Two charged anyons with statistics parameter 1/5 in a trap, between two solvable couplings

Two anyons in a plane gain the phase exp(iπα), α = 1/5, on exchange, and their wavefunction vanishes at contact. They have H = ½(p₁² + p₂² + r₁² + r₂²) + V in oscillator units, with V = 12/r at distance r. E is the lowest level with relative angular momentum −2 + α and an unexcited centre of mass.

Bounds are rounded outwards (lower ones down, upper ones up), and λ's fraction of the way between the solvable couplings is rounded down. Relative errors come from the printed numbers.

Write the state as f(r) times the free r^(9/5) exp(−r²/4). On f, H = 19/5 + K + V, and means ⟨…⟩ have the weight r^(23/5) exp(−r²/2). Here Krᵏ = k rᵏ − k(k + 18/5) rᵏ⁻². With V = λ/r and ε = E − 19/5, f = Σcₖrᵏ needs k(k + 18/5)cₖ = λcₖ₋₁ + (k − 2 − ε)cₖ₋₂, with c₀ = 1.

To end at degree 4 the series needs ε = 4, and then c₁ = (5/23)λ, c₂ = −5/14 + (25/1288)λ², c₃ = −(1625/31878)λ + (125/127512)λ³, c₄ = 25/1064 − (28625/9690912)λ² + (625/19381824)λ⁴ and c₅ = (25775/14882472)λ − (38125/416709216)λ³ + (625/833418432)λ⁵. The largest zero of c₅, λ² = 61 + √(35289/25), λ ≈ 9.9282795, gives the nodeless ground state f ≈ 1 + 2.158r + 1.556r² + 0.4533r³ + 0.04565r⁴.

To end at degree 5 the series needs ε = 5, and then c₁ = (5/23)λ, c₂ = −25/56 + (25/1288)λ², c₃ = −(2825/42504)λ + (125/127512)λ³, c₄ = 375/8512 − (6625/1615152)λ² + (625/19381824)λ⁴, c₅ = (1143425/277806144)λ − (29375/208354608)λ³ + (625/833418432)λ⁵ and c₆ = −625/817152 + (3804875/26669389824)λ² − (3125/1039067136)λ⁴ + (3125/240024508416)λ⁶. The largest zero of c₆, λ ≈ 12.952685, gives likewise f ≈ 1 + 2.816r + 2.810r² + 1.269r³ + 0.2636r⁴ + 0.02035r⁵.

ε(λ) is concave, being a minimum of linear functions, and λ = 12 lies at least 0.68500 of the way from 9.9282795 to 12.952685, so ε ≥ 4 + 0.68500 ≥ 4.6850. The two exact states, used as trial states, give the tangents 4 + 2.0717205 × 0.3423270 ≤ 4.7093 and 5 − 0.952685 × 0.3198889 ≤ 4.6953, whose slopes are their means of 1/r. The chord can be rescaled. Give the first problem 0.32 of the relative kinetic energy and 0.297 of the trap, and the second the rest. They use 9.9282795(0.32³ × 0.297)^¼ + 12.952685(0.68³ × 0.703)^¼ ≈ 11.9997 of λ, so ε ≥ (34/5)√(0.32 × 0.297) + (39/5)√(0.68 × 0.703) − 14/5 ≥ 4.6892.

At λ = 12 itself, take ε = 4.679, the best from a scan, and stop at degree 5, working with exact coefficients and rounding only for display:
f ≈ 1 + (60/23)r + 2.3773r² + 0.95605r³ + 0.16789r⁴ + 0.0095230r⁵
(K + V − 4.679)f ≈ 0.0002782r⁴ + 0.003057r⁵.
Both are positive, so Barta gives ε ≥ 4.679.
With 4.855 and degree 4:
f ≈ 1 + (60/23)r + 2.3615r² + 0.92334r³ + 0.14269r⁴
(K + V − 4.855)f ≈ −0.0004931r³ − 0.1220r⁴.
Their signs differ everywhere, so the mean energy is lower and ε ≤ 4.855.

⟨Krᵏ⟩ = 0 and ⟨r⟩ = μ = √2 Γ(33/10)/Γ(14/5) ≈ 2.263629 give ⟨r²⟩ = 28/5, ⟨r³⟩ = (33/5)μ, ⟨r⁴⟩ = 1064/25, ⟨r⁵⟩ = (1419/25)μ, ⟨r⁶⟩ = 51072/125, ⟨r⁷⟩ = (75207/125)μ and ⟨r⁸⟩ = 2962176/625, and so on. So Barta's unrounded f has ⟨f²⟩ ≈ 2956.9, mean 4.679 + 0.013218888 and variance 3.8955×10⁻⁵. The series ends at degree 6 with one change of sign at λ ≈ 10.47, where the second level is therefore at least 6, and it rises with λ, so Temple subtracts 3.8955×10⁻⁵/(6 − 4.692218888).

Against the estimate ε ≈ 4.69219734 from 14 powers:
method | ε | relative error
chord | ≥ 4.6850 | 0.15%
rescaled chord | ≥ 4.6892 | 0.064%
series of degree 5 | ≥ 4.679 | 0.28%
Temple | ≥ 4.6921891 | 0.00018%
better tangent | ≤ 4.6953 | 0.066%
series of degree 4 | ≤ 4.855 | 3.5%
mean of Barta's f | ≤ 4.692219 | 0.00046%
Hence 8.4921891 ≤ E ≤ 8.492219.